Anisotropic two-mode Rabi model: lowest level of a sector

A doublet (σz = ±1, σ₊ = σ₋† = |↑⟩⟨↓|) couples to untruncated oscillators a and b. In units of a's quantum,
H = a†a + b†b + 0.25σz + 0.1(abσ₊ + a†b†σ₋) + 0.3(a†b†σ₊ + abσ₋).
Enclose the lowest energy E among the states that H connects to |0,0,↓⟩ (no quanta in a, none in b).

Bounds are rounded outwards (lower ones down, upper ones up). Gaps, misses and percentage errors come from the printed numbers.

abσ₊ annihilates |0,0,↓⟩, and a†b†σ₊ and a†b†σ₋ alternately generate |0,0,↓⟩, |1,1,↑⟩, |2,2,↓⟩, |3,3,↑⟩, |4,4,↓⟩, …. In this chain d(n) = ⟨n|H|n⟩ and β(n) = ⟨n−1|H|n⟩², counting sites from 0.
|2j,2j,↓⟩: d(2j) = 2j + 2j − 0.25 = 4j − 0.25, β(2j) = 0.01(2j)².
|2j+1,2j+1,↑⟩: d(2j+1) = (2j+1) + (2j+1) + 0.25 = 4j + 2.25, β(2j+1) = 0.09(2j+1)².
Thus d = −0.25, 2.25, 3.75, 6.25, 7.75, 10.25, 11.75, 14.25, … and β = 0, 0.09, 0.04, 0.81, 0.16, 2.25, 0.36, 4.41, ….

For any weight q > 0, a link can lower the energy by at most qψ(n)² + (β/q)ψ(n−1)², by a completed square. So H ≥ diag R, with R(n) = d(n) − q(n) − β(n+1)/q(n+1) and q(0) = 0. The weights q(2j) = 1.6(2j) and q(2j+1) = 1.6(2j+1) give
R(2j) = 4j − 0.25 − 1.6(2j) − 0.05625(2j+1) = 0.6875j − 0.30625,
R(2j+1) = 4j + 2.25 − 1.6(2j+1) − 0.00625(2j+2) = 0.7875j + 0.6375.
So R = −0.30625, 0.6375, 0.38125, 1.425, 1.06875, … and E ≥ R(0) = −0.30625.

Now keep sites 0 to 3 exact. Beyond site 3, R(n) ≥ R(4) = 1.06875 ≥ x = −0.2858, so there the pivots of H − x, eliminated inwards by p(n) = d(n) − x − β(n+1)/p(n+1), are at least q(n). From q(4) = 6.4, rounding down:
p(3): 6.5358 − 0.16/6.4 → 6.5108
p(2): 4.0358 − 0.81/6.5108 → 3.9113
p(1): 2.5358 − 0.04/3.9113 → 2.5255
p(0): 0.0358 − 0.09/2.5255 → 0.0001
All are positive, so E ≥ −0.2858. The state ψ = (100, −12, 1) has Σψ² = 10145 and Σdψ² = −2500 + 324 + 3.75 = −2172.25, and the links subtract 2(1200√0.09 + 12√0.04) ≥ 724.8, so ⟨H⟩ ≤ (−2172.25 − 724.8)/10145 ≤ −0.2855.

The coupling lowers the level by S = d(0) − E ≈ 0.0356. Each row is a separate certificate, whose pivots keep more digits than the worked ones.
last site kept | lower (pivots) | upper (chain cut there) | gap/S | time
1 | −0.28567 | −0.28549 | 0.0051 | 3 ms
2 | −0.2856394 | −0.2856333 | 1.7e-4 | 3 ms
3 | −0.285637767 | −0.285637749 | 5.1e-7 | 3 ms

The bound −0.30625 misses by 58% of S, of which 64% is ⟨R⟩ − R(0) and 36% the dropped squares. Uncertified, ⟨a†a⟩ ≈ 0.0140, ⟨b†b⟩ ≈ 0.0140 and ⟨σz⟩ ≈ −0.972.

Second-order perturbation theory about site 0 gives −0.25 − 0.09/2.5 ≈ −0.2860000, which is too low by 1.0% of S. Fourth order adds (0.09/2.5²)(0.09/2.5 − 0.04/4) ≈ 0.0003744, and the sum, −0.2856256, is too high by 0.034% of S. Without the odd links (rotating-wave approximation) the lowest level is the unpaired |0,0,↓⟩, at −0.25, which is too high by 100% of S.

With the couplings scaled by λ, new round weights, and the miss and S taken from each row's upper bound:
λ | bound from the least R | E | its miss/S
0.25 | −0.25375 | [−0.25225, −0.25224] | 67%
0.5 | −0.26500 | [−0.25898, −0.25897] | 67%
1.5 | −0.3850 | [−0.3293, −0.3292] | 70%
2 | −0.4750 | [−0.3888, −0.3887] | 62%
3 | −0.700 | [−0.552, −0.551] | 50%